Bounds on the charge dispersion of a superconducting island with Josephson energy −10 cos φ + 6 cos 2φ + 5 cos 4φ

A superconducting island has H = 4(n − g)² + V in units of its charging energy e²/2C, with V = −10 cos φ + 6 cos 2φ + 5 cos 4φ. The phase φ has period 2π, and n = −i d/dφ counts Cooper pairs, with no cut-off. The offset charge is g. Bound the charge dispersion, Δ, which is the ground energy at g = ½ minus that at g = 0.

Bounds, including derived ones, are rounded outwards (lower ones down, upper ones up). The relative width of Δ's interval comes from the printed numbers.

Gauging g away makes ψ periodic at g = 0 and antiperiodic at g = ½. Let E₀ be the lowest periodic level, and E₊ and E₋ the lowest even and odd antiperiodic ones, so that Δ = min(E₊, E₋) − E₀. In z = cos φ, V = 40z⁴ − 28z² − 10z − 1. Each of these states has the sign of a known function G, so μₜ = ∫zᵗ Gψ dφ are moments of a positive measure (Handy and Bessis). Write (H − E)Gh = GR, with primes for d/dz. Then ∫GRψ = 0 for h = zᵗ is their recursion, and their Hankel minors are nonnegative.
For E₀, with G = 1 and μ₀ = 1:
  R = (4z² − 4)h″ + 4zh′ + (40z⁴ − 28z² − 10z − 1 − E)h
  40μₜ₊₄ − 28μₜ₊₂ − 10μₜ₊₁ + [(2t + 1)(2t − 1) − E]μₜ − 4t(t − 1)μₜ₋₂ = 0
  μ₄ = 0.025 + 0.025E + 0.25μ₁ + 0.7μ₂
  μ₅ = −0.075μ₁ + 0.025Eμ₁ + 0.25μ₂ + 0.7μ₃
  μ₆ = (87 + 7E + 70μ₁ + 46μ₂ + 10Eμ₂ + 100μ₃)/400
  μ₂μ₄ − μ₃² = 0.025μ₂ + 0.025Eμ₂ + 0.25μ₁μ₂ + 0.7μ₂² − μ₃² ≥ 0
For E₊, with G = cos(φ/2) and μ₀ = 1:
  R = (4z² − 4)h″ + (8z − 4)h′ + (40z⁴ − 28z² − 10z − E)h
  40μₜ₊₄ − 28μₜ₊₂ − 10μₜ₊₁ + [4t(t + 1) − E]μₜ − 4tμₜ₋₁ − 4t(t − 1)μₜ₋₂ = 0
  μ₄ = 0.025E + 0.25μ₁ + 0.7μ₂
  μ₅ = 0.1 − 0.2μ₁ + 0.025Eμ₁ + 0.25μ₂ + 0.7μ₃
  μ₆ = (80 + 7E + 150μ₁ − 44μ₂ + 10Eμ₂ + 100μ₃)/400
  μ₂μ₄ − μ₃² = 0.025Eμ₂ + 0.25μ₁μ₂ + 0.7μ₂² − μ₃² ≥ 0
For E₋, with G = sin(φ/2) and μ₀ = 1:
  R = (4z² − 4)h″ + (8z + 4)h′ + (40z⁴ − 28z² − 10z − E)h
  40μₜ₊₄ − 28μₜ₊₂ − 10μₜ₊₁ + [4t(t + 1) − E]μₜ + 4tμₜ₋₁ − 4t(t − 1)μₜ₋₂ = 0
  μ₄ = 0.025E + 0.25μ₁ + 0.7μ₂
  μ₅ = −0.1 − 0.2μ₁ + 0.025Eμ₁ + 0.25μ₂ + 0.7μ₃
  μ₆ = (80 + 7E − 10μ₁ − 44μ₂ + 10Eμ₂ + 100μ₃)/400
  μ₂μ₄ − μ₃² = 0.025Eμ₂ + 0.25μ₁μ₂ + 0.7μ₂² − μ₃² ≥ 0

An h with R > 0 contradicts this, and so excludes E. For G = 1 and E = −4.3,
  h = −z⁶ + 40z⁵ + 80z⁴ + 20z³ − 58z² − 150z − 123
  h′ = −6z⁵ + 200z⁴ + 320z³ + 60z² − 116z − 150
  h″ = −30z⁴ + 800z³ + 960z² + 120z − 116
  R = −40z¹⁰ + 1600z⁹ + 3228z⁸ − 310z⁷ − 5107.3z⁶ − 3228z⁵ + 2008z⁴ + 2366z³ − 15.4z² − 345z + 58.1
R is positive for −1 < z < 1, with minimum 3.5 at z ≈ 0.907. Here h < 0, so the local energy E + R/h is below E, and E₀ < −4.3.
For G = cos(φ/2) and E = −4.824,
  h = z⁸ + z⁷ − 0.7z⁶ − 3.55z⁵ − 7z⁴ − 1.7z³ + 3.35z² + 8.93z + 12.997
  h′ = 8z⁷ + 7z⁶ − 4.2z⁵ − 17.75z⁴ − 28z³ − 5.1z² + 6.7z + 8.93
  h″ = 56z⁶ + 42z⁵ − 21z⁴ − 71z³ − 84z² − 10.2z + 6.7
  R = 40z¹² + 40z¹¹ − 56z¹⁰ − 180z⁹ + 22.424z⁸ + 235.224z⁷ − 7.4768z⁶ − 119.5252z⁵ + 4.312z⁴ + 22.6592z³ − 0.2556z² − 1.45168z + 0.177528
R is positive for −1 < z < 1, with minimum 0.016 at z ≈ 0.976. As h > 0 too, the local energy E + R/h exceeds E, and E₊ > −4.824 (Barta).
The table has the best bounds found as more moments are used, each with an exactly checked h. Diagonalization guides the search for E.

moments up to | E₀ | E₊ | E₋ | Δ | seconds
z⁴ | [−12.3, 21.1] | [−11.3, 22.1] | [−11.3, 22.1] | ≤ 34.4 | 0.07
z⁶ | [−10.8, 1.5] | [−10.0, 1.2] | [−4.4, 4.5] | ≤ 12 | 0.07
z⁸ | [−5.8, −3.3] | [−5.4, −4.33] | [−2.9, 2.1] | ≤ 1.47 | 0.08
z¹⁰ | [−5.20, −4.47] | [−5.03, −4.56] | [−1.13, −0.91] | ≤ 0.64 | 0.1
z¹² | [−4.863, −4.821] | [−4.821, −4.807] | [−1.06, −0.959] | ≤ 0.056 | 0.1
z¹⁶ | [−4.84258, −4.84228] | [−4.814537, −4.814461] | [−1.00141, −1.00079] | [0.027743, 0.028119] | 0.2
z²⁰ | [−4.8424288, −4.8424277] | [−4.81449838, −4.81449814] | [−1.0011250, −1.0011229] | [0.02792932, 0.02793066] | 0.3

The last interval for Δ has a width of 4.8×10⁻⁵ times its midpoint. At g = ½ the ground state is even about φ = 0 in this gauge, and the first excitation energy lies in [3.81337314, 3.81337548].

The same method gives Δ as the capacitance is scaled, with V and the unit of energy kept.

factor | Δ
0.5 | [0.24537, 0.24549]
1 | [0.02792932, 0.02793066]
2 | [0.001401260, 0.001401294]
3 | [0.00013666, 0.00013687]